Two spinless fermions in a triple well, in one dimension

Two spinless fermions (ħ = m = 1) move in the continuum on the whole line, in the potential v(x) = −4 exp(−(x + 3)²) − 4 exp(−x²) − 4 exp(−(x − 3)²). They have the Gaussian repulsion w(r) = 0.5 exp(−r²). E is the lowest level, and E′ the second level.

Bounds, including those on v, orbital energies and Onsager's cost, are rounded outwards (lower ones down, upper ones up). Gaps come from the printed numbers.

Cutting the line at ±7 with Neumann conditions can only lower E, and v ≥ −0.001 outside. With one or two particles out there, their repulsion dropped and the rest bounded as below, the energy is at least −2.830 − 0.001 = −2.831 or −2 × 0.001 = −0.002. So a lower bound for |x| < 7 holds on the whole line, up to −2.831.

Inside the cuts, orbitals 1 to 4 have energies of at least −2.82985, −2.78508, −2.74586, −1.08534. Dropping w gives E ≥ −2.82985 − 2.78508 = −5.61493.

Onsager: w is positive definite, so the two particles with countercharges 0.6, 0.5 and 0.6 at −3, 0 and 3 have energy ≥ 0, self-terms included. In place of their repulsion, v gains 0.6w(|x + 3|) + 0.5w(|x|) + 0.6w(|x − 3|), at a cost of ½(2 + 0.6² + 0.5² + 0.6²)w(0) + 0.6w(3) + 0.36w(6) ≤ 0.743. The new levels inside the cuts give E ≥ −2.616 − 2.540 − 0.743 = −5.899, worse than dropping w.

A preliminary trial state gives E ≤ −5.61. Bazley's inequality w ≥ P[P(w + c)⁻¹P]⁻¹P − c holds for any projection P and shift c > 0. If P keeps the orbital products with energy under the cutoff −5.61 + c, all others stay at or above −5.61, and a finite matrix gives the bound. For the orbitals (1,2) alone, ⟨w⟩ ≈ 0.0796 − 0.0772 ≈ 0.0024 would become 1/48.06 − 0.02 ≈ 0.0008 at c = 0.02. The cutoff −5.59 keeps one state and gives −5.615. The final trial state's main configurations in the first eight orbitals have these uncertified weights.
orbitals | energy | in that matrix's lowest state | in the final trial state
(1,2) | −2.82985 − 2.78508 = −5.61493 | 1.0000 | 0.9992
(2,3) | −2.78508 − 2.74586 = −5.53094 | left out | 0.0008
all others | – | under 0.0005 | under 0.0005

Rayleigh–Ritz with walls at ±7 gives upper bounds, and gaps are relative to w's effect, 0.00234.
c | cutoff | Neumann states | lower | upper | gap | time
0.02 | −5.59 | 1 | −5.6142 | −5.6124 | 77% | 30 ms
1.5 | −4.11 | 3 | −5.61268 | −5.61252 | 6.8% | 30 ms
2 | −3.61 | 8 | −5.612644 | −5.612570 | 3.2% | 30 ms
5 | −0.61 | 38 | −5.612608 | −5.612590 | 0.77% | 30 ms
Neumann cuts at ±4 give −5.950 inside and −4.450 outside, and walls there give −5.410. Neumann cuts at ±5 give −5.617 inside and −2.905 outside, and walls there give −5.608. Altogether −5.612608 ≤ E ≤ −5.612590.

The same method encloses the other states.
state | bound without w (inside the cuts) | main orbitals and weight | lower | upper | minus E
second level | −5.57571 | (1,3), over 99% | −5.5713579 | −5.5713554 | [0.0412321, 0.0412526]
third level | −5.53094 | (2,3), over 99% | −5.528660 | −5.528641 | [0.083930, 0.083967]

Other repulsions give:
w | E | E′ − E
0.05 exp(−r²) | [−5.61468, −5.61466] | [0.03940, 0.03943]
0.125 exp(−r²) | [−5.61432, −5.61430] | [0.03971, 0.03974]
0.25 exp(−r²) | [−5.61373, −5.61372] | [0.04022, 0.04024]
0.75 exp(−r²) | [−5.61155, −5.61154] | [0.04225, 0.04227]